The magnetization curve of the spin-1 Ising–Heisenberg two-leg ladder

Each cell n ∈ ℤ has spins aₙ and bₙ of length 1 (ħ = 1), and

H = H₀ − h Sᶻ_total, with H₀ = Σₙ [−aᶻₙaᶻₙ₊₁ − bᶻₙbᶻₙ₊₁ + 2 aₙ·bₙ].

Bound M, the ground state's Sᶻ per cell, for h ≥ 0.

Bounds on energies, M and h are rounded outwards (lower ones down, upper ones up). Widths come from the printed bounds.

Let e(h) be the ground-state energy per cell. At h = 2, the translates of

K = −aᶻ₂aᶻ₃ − 0.25 bᶻ₁bᶻ₂ − 0.75 bᶻ₂bᶻ₃ + a₂·b₂ + a₃·b₃ − aᶻ₂ − aᶻ₃ − bᶻ₂ − bᶻ₃

add up to H. The lowest sectors of K begin at −4.740 for total Sᶻ = −1 (45 states), −4.621 for 0 (51), −4.740 for 1 (45), −4.491 for 2 (30) and −4.612 for 3 (15). So e(2) ≥ −4.740.

Below, L ≤ e comes in the same way from clusters of up to seven spins, with optimized weights. These are separate certificates, which are not printed, and L(2) = −4.701 improves on the bound from K. A matrix-product state with ⟨H₀⟩ ≤ ε and magnetization m (both rounded safely) gives e ≤ U = ε − hm, rounded up. Reversing all spins shows that M ≥ 0 for h > 0. A ground state at h is a trial state at h′, so (h′ − h)M ≤ U(h) − L(h′), and the best h′ on each side gives the last column. A cluster certificate proves M = 2 for h > 2.536.

h | ε | m | U | L | proved M
0 | −4.6806 | 0 | −4.6806 | −4.701 | within ±0.011
0.2 | −4.6806 | 0 | −4.6806 | −4.701 | 0 to 0.012
0.4 | −4.6806 | 0 | −4.6806 | −4.701 | 0 to 0.013
0.6 | −4.6806 | 0 | −4.6806 | −4.701 | 0 to 0.015
0.8 | −4.6806 | 0 | −4.6806 | −4.701 | 0 to 0.017
1 | −4.6806 | 0 | −4.6806 | −4.701 | 0 to 0.021
1.2 | −4.6806 | 0 | −4.6806 | −4.701 | 0 to 0.026
1.4 | −4.6806 | 0 | −4.6806 | −4.701 | 0 to 0.034
1.6 | −4.6806 | 0 | −4.6806 | −4.701 | 0 to 0.051
1.8 | −4.6806 | 0 | −4.6806 | −4.701 | 0 to 0.11
2 | −4.6806 | 0 | −4.6806 | −4.701 | 0 to 0.28
2.2 | −2.5313 | 1 | −4.7313 | −4.7362 | 0.15 to 1.02
2.4 | −2.5313 | 1 | −4.9313 | −4.9345 | 0.97 to 1.35
2.6 | 0 | 2 | −5.2 | −5.2 | 2

The trial energy −4.6806 exceeds L(2) by at most 0.0204, so M ≤ 0.0204/(2 − h) below 2. For 0 < h ≤ 1.5, this keeps M within 0 to 0.041. The trial state at h = 0 has, averaged over n, ⟨aᶻₙaᶻₙ₊₁⟩ = 0.757, ⟨bᶻₙbᶻₙ₊₁⟩ = 0.757 and ⟨aₙ·bₙ⟩ = −1.583.

The trial energy −2.5313 − h exceeds L(2.2) by at most 0.0049 and L(2.4) by at most 0.0032, so 1 − 0.0049/(h − 2.2) ≤ M ≤ 1 + 0.0032/(2.4 − h) in between. For 2.25 ≤ h ≤ 2.35, this keeps M within 0.90 to 1.07, where 1 is 1/2 of saturation. The trial state at h = 2.2 has, averaged over n, ⟨aᶻₙ⟩ = 0.500, ⟨bᶻₙ⟩ = 0.500, ⟨aᶻₙaᶻₙ₊₁⟩ = 0.281, ⟨bᶻₙbᶻₙ₊₁⟩ = 0.281 and ⟨aₙ·bₙ⟩ = −0.984.

At h = 1, the rows 0 and 2 give (−4.701 + 4.6806)/1 ≤ M ≤ (−4.6806 + 4.701)/1. That interval depends on the cluster (a run of sites in the order a₁, b₁, a₂, …) as follows.

best of up to three clusters of each length, by the sum of both L | L(0) | L(2) | M(1) | width, as a part of saturation | time
a₁…b₂ | −4.789 | −4.789 | 0 to 0.11 | 5.5% | 0.06 s
a₁…a₃ | −4.739 | −4.739 | 0 to 0.059 | 3.0% | 0.2 s
a₁…b₃ | −4.715 | −4.715 | 0 to 0.035 | 1.8% | 0.3 s
first table (up to 7 spins) | −4.701 | −4.701 | 0 to 0.021 | 1.1% | 0.9 s

The rounded table can't prove an exactly flat plateau, but it limits how wide one can be. A state of magnetization M has ⟨H₀⟩ ≥ L + hM for every row of the first table. To be a ground state it must lie at or below every trial energy, which is possible only between the fields listed here for chosen values of M, and in any case not beyond the saturation bound 2.536.

M | ⟨H₀⟩ ≥ | lowest h | highest h
0 | −4.701 | 0 | (−2.5313 + 4.701)/1 ≤ 2.17
1 | −2.5345 | (−2.5345 + 4.6806)/1 ≥ 2.14 | (0 + 2.5345)/(2 − 1) ≤ 2.54